A Delsarte–Yudin test of the axes through an extended cyclic code of length 11 and dimension 6 over GF(2) as a ground state of −r on ℝP¹⁰

N = 64 undirected axes in ℝ¹¹ act as classical particles. Two at an angle θ have the distance r = sin θ. The energy E sums −r over all 2016 pairs, and E₀ is its minimum. The candidate is the axes through the sequences of length 10 over GF(2) that obey the linear recurrence with characteristic polynomial z⁶ + z⁵ + z + 1, each followed by its sum, with each symbol replaced by ±1 and the whole vector normalized.

Bounds are rounded outwards (lower ones down, upper ones up). Unlike other decimals, differences from a bound (also as percentages) use its printed value.

Words that differ in w places have the inner product 1 − (2/11)w. The code is linear, and listing it gives each word's partners as 5 at w = 2, 10 at w = 4, 42 at w = 6, 5 at w = 8, 1 at w = 10. For axes these inner products are squared.

With t = cos²θ, a pair has f(t) = −(1 − t)^(1/2). The zonal polynomials of ℝP¹⁰ are P₁ = (11t − 1)/10, P₂ = (65t² − 26t + 1)/40, P₃ = (323t³ − 255t² + 45t − 1)/112, … Decimals are calculated from unrounded values, and then rounded.
t | partners n | f | P₁ | P₂ | P₃
1/121 | 42 | −0.995859 | −1/11 | 289/14641 | −0.0057619
9/121 | 10 | −0.962091 | −1/55 | −1051/73205 | 16913/1771561
25/121 | 5 | −0.890724 | 7/55 | −2923/73205 | 0.0023288
49/121 | 5 | −0.771389 | 19/55 | 2069/73205 | −0.028074
81/121 | 1 | −0.57496 | 7/11 | 4657/14641 | 0.10488
So E/N = ½ Σ n f = −30.1663. The candidate's structure factors S_k = 1 + Σ n P_k are S₁ = 0, S₂ = 28480/14641, S₃ = 0.82963, so it's a 1-design. Any configuration's S_k are sums of squares, and for h = Σ c_k P_k,
2E/N = 64c₀ − h(1) + Σ n (f − h) + Σ_(k≥1) c_k S_k.
A bound needs h ≤ f and c₁, c₂, … ≥ 0.

With S₁ = 0 the 63 partners have the mean t = 53/693, so Jensen's inequality suggests a tangent nearby. At t = 1/10, f = −0.948683 and f′ = 0.527046, so the tangent is h = −0.953475 + 0.479133 P₁. The slack f − h = (t − 1/10)² f⁽²⁾(ξ)/2 is nonnegative, like every derivative of f. Hence E₀/N ≥ (64c₀ − h(1))/2 ≈ (64 × (−0.953475) − (−0.474342))/2, and
−30.275 ≤ E₀/N ≤ −30.166.

These bounds differ by 0.109, which is 55% of the 0.200 saved over random positions. Of the slack, 22.9% comes from t = 1/121, 0.4% from t = 9/121, 4.1% from t = 25/121, 38.4% from t = 49/121 and 34.2% from t = 81/121. The candidate is not a ground state: numerical descent reaches a verified E/N ≤ −30.266, which is below the candidate's E/N by 0.0997, or 91% of the gap. So −30.275 ≤ E₀/N ≤ −30.266.